Sums of squares for a spin-½ chain with XIZ and ZX terms

Each site n ∈ ℤ has a spin ½, with Pauli matrices Xₙ, Yₙ, Zₙ, and

H = Σₙ [−XₙZₙ₊₂ + ZₙXₙ₊₁].

Bound the ground-state energy per site, e, by writing H as a constant plus squares.

Bounds are rounded outwards (lower ones down, upper ones up), but values after ≈ are rounded to the nearest. Gaps come from the printed numbers, unless stated otherwise.

Term by term, e ≥ −2. Anticommuting terms do better, with a term shared among its translates where that helps: (−X₁Z₃ + 0.5Z₁X₂ + 0.5Z₂X₃)² = 1.5, so e ≥ −√1.5 ≥ −1.225.

A square A†A has a nonnegative mean, and a Pauli string's lies in [−1, 1]. Write ≃ for equality once summed over translates.
A = 3 − 2X₁Z₃ − 2X₃Z₅ has A†A = 17 − 12X₁Z₃ − 12X₃Z₅ ≃ 17 − 24X₁Z₃.
B = 4 + 2Z₁X₂ + 2Z₂X₃ − 3X₁Z₃ has B†B = 33 + 16Z₁X₂ + 16Z₂X₃ − 24X₁Z₃ ≃ 33 + 32Z₁X₂ − 24X₁Z₃.
The summand of H is then ≃ (1/96) A†A + (1/32) B†B − 29/24, so e ≥ −29/24 ≈ −1.2083.

Matrix-product states of bond dimension χ give e ≤ −1.064 (χ = 2), −1.082 (χ = 4), −1.084 (χ = 8) and −1.085 (χ = 16 to 32). From its unrounded means, the best has ⟨A†A⟩ = 3.65 and ⟨B†B⟩ = 2.7. With their weights these contribute 0.038 + 0.084 = 0.122, which up to rounding is its excess over −29/24. The best product state found has −1.0000, which puts the correlation energy at about 0.0850. Gaps to −1.085 below are fractions of that.

A semidefinite program finds the best squares built from all strings, of limited length, in a window of sites, with leftover terms of H bounded by their size:

most factors | most sites spanned | window | strings | e ≥ | gap | time
1 | 1 | 4 | 13 | −2 | 11× | 0.01 s
1 | 1 | 12 | 37 | −2 | 11× | 0.01 s
2 | 2 | 4 | 40 | −1.25001 | 194% | 0.02 s
2 | 2 | 10 | 112 | −1.25001 | 194% | 0.04 s
2 | 3 | 6 | 100 | −1.193 | 127% | 0.04 s
3 | 3 | 4 | 112 | −1.225 | 165% | 0.03 s
3 | 3 | 6 | 208 | −1.156 | 84% | 0.1 s
2 | 3 | 10 | 184 | −1.189 | 122% | 0.1 s
3 | 3 | 8 | 304 | −1.142 | 67% | 0.3 s
3 | 3 | 12 | 496 | −1.138 | 62% | 1 s
3 | 4 | 6 | 397 | −1.155 | 82% | 0.2 s
4 | 4 | 6 | 640 | −1.155 | 82% | 0.7 s
4 | 4 | 8 | 1024 | −1.111 | 31% | 8 s

So −1.111 ≤ e ≤ −1.085. The lower bound comes from the row (4, 4, 8), by a separate certificate that is not printed. The row (3, 3, 8) falls from −1.142 to −1.144 when the squares may not use Zₙ anywhere and −1.144 without Xₙ. Dropping the identity, XₙZₙ₊₁, XₙZₙ₊₂, ZₙXₙ₊₁, ZₙZₙ₊₁ or XₙXₙ₊₁ alone widens its unrounded gap by under 2%. Other strings, which it uses no more than these, were not tested.

uncertified mean | best row's optimum | trial state
XₙZₙ₊₂ | 0.568 | 0.556
ZₙXₙ₊₁ | −0.542 | −0.530